Temple and Lehmann bounds for a sum of two powers in the s wave

In the continuum in three dimensions, H = −∇² + V(r) (ħ = 1, mass ½), with V(r) = r^(1/3) − 1/r. Bound the lowest level E with ℓ = 0, using N-term polynomials in r times r e^(−0.8r) or in r² times r e^(−0.175r²) as reduced radial functions. Errors are relative to the kinetic energy.

Bounds are rounded outwards (lower ones down, upper ones up), and Temple's parameter ρ is rounded down. Errors and the gap come from the printed numbers.

Temple's bound, E ≥ ⟨H⟩ − σ²/(ρ − ⟨H⟩) with σ² = ⟨H²⟩ − ⟨H⟩², follows from (H − E)(H − ρ) ≥ 0. It needs a ρ above ⟨H⟩ and no higher than the rest of this sector's spectrum. Interval arithmetic shows V ≥ 1.9547 − 2.54/r. That Coulomb potential, a constant plus −b/r with b = 2.54, adds −b²/(2n + 2)² to that constant for n nodes. It therefore has its second level at 1.9547 − (2.54/4)² ≈ 1.5515, so take ρ = 1.55. For reference, node counting gives 1.017152885 < E < 1.017152886, with a kinetic energy near 0.576. The tables give the N-term Ritz upper bound, that state's variance and Temple bound, and Lehmann's lower bound. Brackets give errors from the middle of the node count's interval.

For u = r e^(−0.8r), Hu/u = 0.6/r − 0.64 + r^(1/3). ⟨1/r⟩ = 4/5 = 0.8 and ⟨r^(1/3)⟩ ≈ 1.18765, so ⟨H⟩ ≈ 1.02765. The square is 0.36/r² − 0.768/r + 1.2/r^(2/3) + 0.4096 − 1.28r^(1/3) + r^(2/3), so ⟨H²⟩ ≈ 0.46080 − 0.61440 + 0.97726 + 0.40960 − 1.52019 + 1.46647 ≈ 1.17954 and σ² ≈ 0.1235. Temple subtracts 0.1235/0.5224 ≈ 0.2364.
With u normalized and ru added, the matrices of 1, H and H² are S ≈ [[1, 1.875], [1.875, 4.6875]], H ≈ [[1.02765, 1.87426], [1.87426, 5.82613]] and G ≈ [[1.17954, 1.41024], [1.41024, 9.48064]]. From the unrounded entries, Ritz's equation is λ² − 3.084573λ + 2.111434 ≈ 0. Lehmann's bound, the best Temple bound in the span, is the root below ρ of det(G − ρH − λ(H − ρS)), here λ² − 8.705864λ + 7.732053 ≈ 0.
N | Ritz | its σ² | its Temple bound | Lehmann
1 | 1.028 (1.9%) | 0.1235 | 0.791 (39%) | 0.791 (39%)
2 | 1.0254 (1.4%) | 0.0718 | 0.888 (22%) | 1.003 (2.5%)
3 | 1.01771 (0.097%) | 0.00440 | 1.0094 (1.3%) | 1.0157 (0.25%)
4 | 1.0171562 (0.00058%) | 0.0000144 | 1.017129 (0.0041%) | 1.017131 (0.0038%)
6 | 1.01715322 (0.000058%) | 0.0000199 | 1.017115 (0.0066%) | 1.017133 (0.0035%)
8 | 1.01715302 (0.000023%) | 0.0000257 | 1.017104 (0.0085%) | 1.017141 (0.0021%)
At N = 8 (70 ms), the Ritz state's innermost 1% of probability carries 96% of σ², and its outermost 1% carries under 1%. The node count's ρ = 1.739 would take Lehmann's bound to 1.0171445 (0.0015%).

For u = r e^(−0.175r²), Hu/u = −1/r + 1.05 + r^(1/3) − 0.1225r². ⟨1/r⟩ = √35/(5√π) ≈ 0.6675581, ⟨r^(1/3)⟩ ≈ 1.213414 and ⟨r²⟩ = 30/7 ≈ 4.285714, so ⟨H⟩ ≈ 1.070856. The square is 1/r² − 2.1/r − 2/r^(2/3) + 1.1025 + 2.1r^(1/3) + r^(2/3) + 0.245r − 0.25725r² − 0.245r^(7/3) + 0.01500625r⁴, so ⟨H²⟩ ≈ 0.700000 − 1.401872 − 1.475449 + 1.102500 + 2.548169 + 1.506132 + 0.467291 − 1.102500 − 1.415650 + 0.459375 ≈ 1.387996 and σ² ≈ 0.24126. Temple subtracts 0.24126/0.47914 ≈ 0.5035.
Adding r²u gives S ≈ [[1, 4.28571], [4.28571, 30.6122]], H ≈ [[1.07086, 4.62085], [4.62085, 44.9109]] and G ≈ [[1.388, 5.47203], [5.47203, 77.5236]]. From the unrounded entries, Ritz's equation is λ² − 3.11027λ + 2.18383 ≈ 0. Lehmann's is λ² − 3.45930λ + 1.74340 ≈ 0.
N | Ritz | its σ² | its Temple bound | Lehmann
1 | 1.071 (9.3%) | 0.241 | 0.567 (78%) | 0.567 (78%)
2 | 1.071 (9.3%) | 0.244 | 0.561 (79%) | 0.612 (70%)
3 | 1.038 (3.6%) | 0.2074 | 0.632 (67%) | 0.749 (47%)
4 | 1.036 (3.3%) | 0.2082 | 0.630 (67%) | 0.752 (46%)
6 | 1.0272 (1.7%) | 0.190 | 0.663 (61%) | 0.792 (39%)
8 | 1.0239 (1.2%) | 0.176 | 0.689 (57%) | 0.810 (36%)
At N = 8 (0.1 s), the Ritz state's innermost 1% of probability carries 81% of σ², and its outermost 1% carries 1%.

With ρ = 1.55, the tables give at best 1.017141 ≤ E ≤ 1.01715302, a gap of 0.0021%.